Diffusion coefficient of Metropolis Kawasaki dynamics of a lattice gas with nearest-neighbour attraction

Each site of an infinite chain is empty (0) or holds a particle (1). Strings of adjacent sites change at these rates:
0100 ⇌ 0010: 1 both ways
0101 ⇌ 0011: 1 forward, 1/4 back
1100 ⇌ 1010: 1/4 forward, 1 back
1101 ⇌ 1011: 1 both ways
The equilibrium is a Markov chain along the line, in which 1 follows 0 with probability 1/3 and 0 follows 1 with probability 1/3. Particles are conserved, so there is no gap: if nothing else is conserved, hydrodynamics predicts that a wave of small wave number k relaxes at the rate Dk². Bound the Green–Kubo coefficient D.

Bounds are rounded outwards (lower ones down, upper ones up). Percentages come from the printed bounds, and the one after “at least” is rounded down.

The density is 1/2, and the particle number's variance per site is χ = (1/4)(4/3)/(2/3) = 1/2. By the Varadhan–Spohn formula, Dχ is the infimum of ΣPc(d + δG)². The sum is over the forward moves, of probability P, rate c and particle displacement d, and δG is the change in any weighted count G of local patterns. G = 0 gives Dχ ≤ (1/27) + (1/54) + (2/27)(1/4) + (1/27) = 1/9, so D ≤ 2/9.

Upper bounds. Let N count a pattern, with * for any site. Scaling one count optimally removes b²/A, where b = ΣPc·d·δG and A = ΣPc·δG². For G = N(1*11) − N(11*1), the flux Pc splits by (d, δG) as (1, −1): 49/2187, (1, 0): 14/243, (1, 1): 20/729, (1, 2): 8/2187. The distinct gains from a pattern of up to 4 sites that contains no 0, alone or less its mirror image:
G | b | A | D ≤
N(1*11) | 1/162 | 173/4374 | 0.2203
N(1*11) − N(11*1) | 1/81 | 47/729 | 0.2175

Lower bounds. Take other reversible rates a, of either sign, on the same moves, such that forward minus backward rates in a window equal h(window less its last site) − h(window less its first). Then ΣPa·δG = 0 for every G, and Cauchy–Schwarz gives Dχ ≥ (ΣPad)²/Σ(Pa²/c).
With each rule padded to 4 sites, take a = 5 for 0100→0010, 8 for 0101→0011, 2 for 1100→1010, 5 for 1101→1011. Then h = 5[*1*] − 3[*11] − 3[1*1] − 3[11*] + 6[111], where brackets test a pattern. So Dχ ≥ (2/3)²/(38/9), and D ≥ 4/19.
With each rule padded to 6 sites, take a = 14 for 001000→000100, 13 for 001001→000101, 13 for 101000→100100, 12 for 101001→100101, 16 for 001010→000110, 20 for 001011→000111, 12 for 101010→100110, 16 for 101011→100111, 4 for 011000→010100, 3 for 011001→010101, 5 for 111000→110100, 4 for 111001→110101, 11 for 011010→010110, 12 for 011011→010111, 12 for 111010→110110, 13 for 111011→110111. Then h = 14[**1**] − [**1*1] − 10[**11*] + 2[**111] + [*1**1] − 3[*1*1*] − 5[*1*11] − 10[*11**] + 14[*111*] + 3[*1111] + [1**1*] − [1*1**] − 3[1*1*1] + 3[1*111] − 5[11*1*] + 3[11*11] + 2[111**] + 3[111*1] + 3[1111*] − 6[11111]. So Dχ ≥ (43/27)²/(1915/81), and D ≥ 0.2145.

Optimizing over all patterns, or all such rates, within a window:
sites | independent choices of a | D ≥ | D ≤ | seconds
2 | – | – | 0.2223 | <0.01
3 | – | – | 0.2223 | <0.01
4 | 2 | 0.2105 | 0.2175 | <0.01
5 | – | – | 0.21683 | 0.01
6 | 4 | 0.2147 | 0.21666 | 0.03
7 | – | – | 0.21660 | 0.2
8 | 10 | 0.21606 | 0.21658 | 0.6
10 | 32 | 0.21637 | – | 1

So 0.21637 ≤ D ≤ 0.21658, a width of 0.097% of the upper bound. The uncorrelated estimate G = 0 is too high by at least 2.6%.